Density-matrix conditions for an eight-site piece of the triangular lattice in the Hubbard model

The sites, with one orbital each, lie on a triangular grid:

 1       2
   3   4   5   6
     7   8

The 11 nearest-neighbour bonds are 3–4–5–6, 7–8, 1–3, 2–4, 2–5, 3–7, 4–7, 4–8 and 5–8. The Hamiltonian is H = −t Σ hᵢⱼ + U Σ nᵢ↑nᵢ↓, where hᵢⱼ = Σσ (c†ᵢσ cⱼσ + h.c.) hops along a bond. Here t = 1 and U = 3, so energies are in units of t.

We bound E₀, the lowest energy of this finite lattice model with eight electrons and any spin, by minimizing ⟨H⟩ under conditions that every two-electron density matrix obeys. The dual solutions are verified in interval arithmetic.

Bounds are rounded outwards (lower ones down, upper ones up). Gaps, gains and their percentages come from the printed numbers.

The one-electron levels are −3.303, −1.423, −0.531, −0.196, 0.469, 1.275, 1.743 and 1.965, so eight free electrons close a shell below a gap of 0.665. The best determinant found, which breaks spin symmetry with |n↑ − n↓| up to 0.79, gives E₀ ≤ −5.155 and a Lanczos vector of spin 0 over 4900 determinants gives E₀ ≤ −6.092, a correlation energy of 0.937.

Averaged over spin rotations, the one- and two-electron density matrices have 1108 distinct entries, which fix ⟨H⟩ and are tied by ⟨Σnᵢ⟩ = 8 and ⟨c†c(Σnᵢ − 8)⟩ = 0. Condition D asks for ⟨A†A⟩ ≥ 0 for every combination A of products cc, which gives blocks of 36 singlet and 28 triplet pairs. Alone, it lets all 28 electron pairs take the ground state of two electrons with the one-body terms divided by 7. That energy is at least −0.7958 for a singlet and −0.6752 for a triplet, so E₀ ≥ 28×(−0.7958) = −22.2824. This puts 7.16 electrons in one orbital.

Q does the same for c†c†, and G for c†c less a constant, with 64 charge and 64 spin operators. T1 and T2 ask for ⟨A†A + AA†⟩ ≥ 0 with A made of ccc or of c†cc, in which three-electron terms cancel. Here their terms lie on at most two sites or on one of the 18 connected triples.

conditions | largest block | seconds | E₀ ≥ | gap/correlation energy
DQ | 36 | 0.8 | −7.585 | 159%
DG | 64 | 1.4 | −6.524 | 46%
DQG | 64 | 1.6 | −6.432 | 36%
DQG + T1 | 92 | 2.0 | −6.307 | 23%
DQG + T2 terms within a bond | 74 | 1.7 | −6.432 | 36%
DQG + T2 terms on any two sites | 176 | 3.1 | −6.321 | 24%
DQG + T1 + T2 | 284 | 10 | −6.212 | 13%

The optima found violate the missing conditions by these lowest eigenvalues, for A with a unit vector of coefficients over distinct products of spin orbitals.

optimum | Q (singlet, triplet) | G (charge, spin) | T1 (spin ½, 3/2) | T2 (spin ½, 3/2)
D | −2.8, −2.8 | −4.1, −21 | −2.8, −2.8 | −19, −20
DQ | imposed | −0.36, −0.36 | −0.10, −0.054 | −0.41, −0.34
DG | −0.071, −0.018 | imposed | −0.056, −0.014 | −0.066, −0.027
DQG | imposed | imposed | −0.034, −0.012 | −0.051, −0.029
DQG + T1 | imposed | imposed | imposed | −0.019, −0.017

A most violated T2 operator at the DQG optimum has 1%, 69% and 30% of its weight on one, two and three sites. Of the 0.220 that T1 and T2 gain together, T1 alone brings 57% and T2 within bonds 0%. Taking one block out of DQG lowers its unrounded bound by 0.207 for G's spin block, 0.077 for Q's singlets, 0.064 for D's singlets, 0.051 for G's charge block, 0.004 for Q's triplets and 0.002 for D's triplets. Some of the uncertified optimal moments compare with the trial state's as follows.

moment | DQ | DQG | all five | trial state
⟨n₁⟩ | 1.013 | 1.033 | 1.024 | 1.015
⟨n₂⟩ | 1.052 | 1.060 | 1.061 | 1.073
⟨n₃⟩ | 0.999 | 1.005 | 0.999 | 0.993
⟨n₄⟩ | 0.943 | 0.900 | 0.913 | 0.925
⟨n₅⟩ | 1.002 | 0.994 | 0.998 | 1.004
⟨n₁↑n₁↓⟩ | 0.077 | 0.111 | 0.113 | 0.111
⟨n₂↑n₂↓⟩ | 0.106 | 0.151 | 0.165 | 0.184
⟨n₃↑n₃↓⟩ | 0.078 | 0.136 | 0.146 | 0.145
⟨n₄↑n₄↓⟩ | 0.062 | 0.098 | 0.125 | 0.140
⟨n₅↑n₅↓⟩ | 0.087 | 0.139 | 0.160 | 0.168
⟨h₁₃⟩ | 1.498 | 1.303 | 1.339 | 1.388
⟨h₂₄⟩ | 1.275 | 1.106 | 1.196 | 1.296
⟨h₂₅⟩ | 0.704 | 0.784 | 0.740 | 0.715
⟨h₃₄⟩ | 0.580 | 0.684 | 0.684 | 0.635
⟨h₃₇⟩ | 0.654 | 0.742 | 0.733 | 0.708
⟨S₁·S₃⟩ | −0.882 | −0.413 | −0.414 | −0.437
⟨S₂·S₄⟩ | −0.646 | −0.259 | −0.289 | −0.316
⟨S₂·S₅⟩ | −0.176 | −0.113 | −0.092 | −0.075
⟨S₃·S₄⟩ | −0.131 | −0.101 | −0.092 | −0.070
natural occupation 3 | 1.852 | 1.753 | 1.752 | 1.805
natural occupation 4 | 1.831 | 1.623 | 1.668 | 1.736
natural occupation 5 | 0.169 | 0.426 | 0.393 | 0.292
natural occupation 6 | 0.132 | 0.169 | 0.158 | 0.138

As the electron number N varies, the first three rungs give these lower bounds.

N | best determinant | trial spin | E₀ ≤ | DQ | DG | DQG | last gap/correlation energy
4 | −7.813 | 0 | −8.225 | −8.594 | −8.272 | −8.262 | 9.0%
5 | −7.862 | 1/2 | −8.323 | −8.999 | −8.484 | −8.459 | 30%
6 | −7.543 | 0 | −8.062 | −9.052 | −8.379 | −8.342 | 54%
7 | −6.880 | 1/2 | −7.501 | −8.725 | −7.834 | −7.798 | 48%
8 | −5.155 | 0 | −6.092 | −7.585 | −6.524 | −6.432 | 36%
9 | −3.106 | 1/2 | −3.902 | −5.221 | −4.534 | −4.231 | 41%
10 | −0.357 | 0 | −1.133 | −2.138 | −1.938 | −1.355 | 29%